Band bottom of a tetragonal array of antidots with space group P4/nmm

A particle in the infinite continuum has H = −∇²/(4π²) + V. The cell is spanned by perpendicular vectors of lengths 1, 1 and 1.5. With centres in fractional coordinates, V = 3 in cubes of side 0.46 (parallel to the axes) centred at (1/4, 1/4, 0.8) and (3/4, 3/4, 0.2); and V = 0 elsewhere. Bound its least energy E₀.

Bounds are rounded outwards (lower ones down, upper ones up), and each term in a sum's upper bound is rounded up. Percentage widths come from the printed numbers.

The cubes fill f = 2×0.46³/1.5 ≈ 0.12978 of the cell. So ⟨V⟩ ≈ 0.3893, its variance is σ² ≈ 1.0164, and 0 ≤ E₀ ≤ 0.390. Wave vectors are listed in the reciprocal basis, so exp(2πi G·r) is periodic for integers G = (h, j, l), and |G|² = h² + j² + (4/9)l². The ground state is periodic, and every wave but the constant has kinetic energy t = |G|² ≥ 4/9. Temple's bound is ⟨V⟩ − σ²/(4/9 − ⟨V⟩) ≥ −18.1, no better than min V. Capping all those t at 4/9 lowers H to 4/9 + V minus 4/9 times the projector on the constant. So E is a lower bound if 4/9 + V − E is positive, with harmonic mean at least 4/9. At E = 0.05 that mean is 1/(0.12978/(4/9 + 2.95) + 0.87022/(4/9 − 0.05)) ≈ 0.4455.

The Fourier coefficients are V(G) = V f F S, where F is the product of sin x/x at x = π × side × each Cartesian component of G, and S is the mean of exp(−2πi G·r) over the centres. Let w sum |V(G)|² over a set of equivalent G, so that by Parseval the w total σ². Among the first shells, it vanishes for (1, 0, 0). Off the constant, H ≥ t, so by the Schur complement any E below 4/9 with Σ w/(t − E) ≤ ⟨V⟩ − E is a lower bound. Try E = −0.098, with F and w calculated from unrounded values:

G | count | t | F | S | w | w/(t + 0.098) ≤
(0, 0, 1) | 2 | 4/9 | 0.852 | 0.309 | 0.0210 | 0.0388
(1, 0, 1) | 8 | 13/9 | 0.585 | 0.951 | 0.37557 | 0.2435
(0, 0, 2) | 2 | 16/9 | 0.486 | −0.809 | 0.0470 | 0.0251
(1, 1, 0) | 4 | 2 | 0.471 | −1 | 0.1347 | 0.0643
(1, 1, 1) | 8 | 22/9 | 0.402 | −0.309 | 0.0187 | 0.0074
(1, 0, 2) | 8 | 25/9 | 0.334 | 0.588 | 0.0467 | 0.0163
(1, 1, 2) | 8 | 34/9 | 0.229 | 0.809 | 0.0417 | 0.0108

The remaining 0.331, or 33% of σ², has t ≥ 4 and adds at most 0.0808. The total, 0.4870, is under ⟨V⟩ − E ≥ 0.4873, so E₀ ≥ −0.098, which is worse than 0.05, and even than min V.

Now keep all waves below t = Λ, and write [g] for a function's matrix in them. Schur's bound subtracts ([V²] − [V]²)/(Λ − E) from [V]. Capping the kinetic energy at Λ replaces [V] by [1/(Λ + V − E)]⁻¹ − Λ + E, since a positive g is at least [1/g]⁻¹. Either way, E is a lower bound if t plus that matrix has no eigenvalue below E.

waves | Λ | Ritz (upper) | Schur | capped | width/(⟨V⟩ − E₀) | time
1 | 4/9 | 0.39 | −0.60 | 0.05 | 160% | 4 ms
17 | 2 | 0.199 | 0.065 | 0.140 | 28% | 6 ms
45 | 4 | 0.183 | 0.143 | 0.157 | 12% | 8 ms
145 | 76/9 | 0.182 | 0.165 | 0.168 | 6.6% | 42 ms
375 | 16 | 0.1774 | 0.1724 | 0.1729 | 2.1% | 0.3 s
1009 | 265/9 | 0.1766 | 0.1746 | 0.1747 | 0.89% | 3.1 s

So 0.1747 ≤ E₀ ≤ 0.1766. The table's percentages take ⟨V⟩ − E₀ as 0.2127. From 145 waves on, the width falls about as Λ^−1.6. The Ritz state has kinetic energy 0.095, and 2.7% of its weight in the cubes, which fill 13%.

Second-order perturbation theory has Σw/t ≈ 0.0473 + 0.2600 + 0.0264 + 0.0674 + 0.0077 + 0.0168 + 0.0110, plus at most 0.0828. Its energy, in [−0.131, −0.047], is provably too low.

At other strengths:

V scaled by | ⟨V⟩ | capped, one wave | E₀ from 375 waves
−1 | −0.389 | −2.622 | [−1.333, −1.306]
0.25 | 0.097 | 0.037 | [0.0744, 0.0751]
1 | 0.389 | 0.050 | [0.1729, 0.1774]
4 | 1.557 | 0.055 | [0.264, 0.287]